A Delsarte–Yudin test of the tensor product of simplices with 3 and 6 vertices as a ground state of 1/r on S⁹

N = 18 classical particles lie on the unit sphere in ℝ¹⁰, and r is the chord between two. The energy E sums 1/r over all 153 pairs, and E₀ is its minimum. The candidate is the tensor products of unit vectors to the vertices of regular simplices of 3 and 6 points.

Bounds are rounded outwards (lower ones down, upper ones up). Unlike other decimals, differences from a bound (also as percentages) use its printed value.

Inner products multiply. Changing a factor contributes −1/2 and −1/5 respectively, in 2 and 5 ways.

With t = x·y = 1 − r²/2, a pair has f(t) = 1/(2 − 2t)^(1/2). The zonal polynomials of S⁹ are P₁ = t, P₂ = (10t² − 1)/9, P₃ = (4t³ − t)/3, P₄ = (56t⁴ − 24t² + 1)/33, P₅ = (224t⁵ − 140t³ + 15t)/99, … Decimals are calculated from unrounded values, and then rounded.
t | partners n | f | P₂ | P₃ | P₄ | P₅
−1/2 | 2 | 0.57735 | 1/6 | 0 | −1/22 | 1/33
−1/5 | 5 | 0.645497 | −1/15 | 7/125 | 27/6875 | −2033/103125
1/10 | 10 | 0.745356 | −1/10 | −4/125 | 29/1250 | 43/3125
So E/N = ½ Σ n f = 5.91787. The candidate's structure factors S_k = 1 + Σ n P_k are S₁ = 0, S₂ = 0, S₃ = 24/25, S₄ = 1596/1375, S₅ = 1512/1375, so it's a 2-design. Any configuration's S_k are sums of squares, and for h = Σ c_k P_k,
2E/N = 18c₀ − h(1) + Σ n (f − h) + Σ_(k≥1) c_k S_k.
A bound needs h ≤ f and c₁, c₂, … ≥ 0.

Interpolating f at its own −1/2, −1/2, −1/5, −1/5, 1/10, 1/10 gives Newton coefficients 0.57735, 0.19245, 0.115688, 0.0788248, 0.0732987, 0.0712416, and h = 0.737839 + 0.415104 P₁ + 0.303316 P₂ + 0.198864 P₃ + 0.09777 P₄ + 0.0314862 P₅. It proves E₀/N ≥ 5.7483, and misses the candidate by (c₃S₃ + c₄S₄ + c₅S₅)/2 ≈ 0.170.

In an ideal 2-design, the 17 partners would have Σt = −1, Σt² = 4/5. Radau quadrature puts them at −1 and the root of 80t + 1, with weights 0.8, 16.2. The divided differences of f at −1, −1/80, −1/80 are
order 0: 0.5, 0.702728, 0.702728
order 1: 0.205295, 0.347026
order 2: 0.143526
Newton's products expand as
t + 1 = 1 + P₁
(t + 1)(t + 1/80) = 9/80 + (81/80) P₁ + (9/10) P₂
So h = 0.721441 + 0.350615 P₁ + 0.129173 P₂. The slack f − h = (t + 1)(t + 1/80)² f⁽³⁾(ξ)/6 is nonnegative, like every derivative of f. Hence E₀/N ≥ (18c₀ − h(1))/2 ≈ (18 × 0.721441 − 1.20123)/2, and
5.8923 ≤ E₀/N ≤ 5.9179.

These bounds differ by 0.0256, which is 6.7% of the 0.380 saved over random positions. Of the slack, 38.0% comes from t = −1/2, 27.3% from t = −1/5 and 34.7% from t = 1/10. The candidate is not a ground state: numerical descent reaches a verified E/N ≤ 5.8982, which is below the candidate's E/N by 0.0197, or 77% of the gap. So 5.8923 ≤ E₀/N ≤ 5.8982.

Lower degrees give 5.841 (degree 1, contacts at −0.059).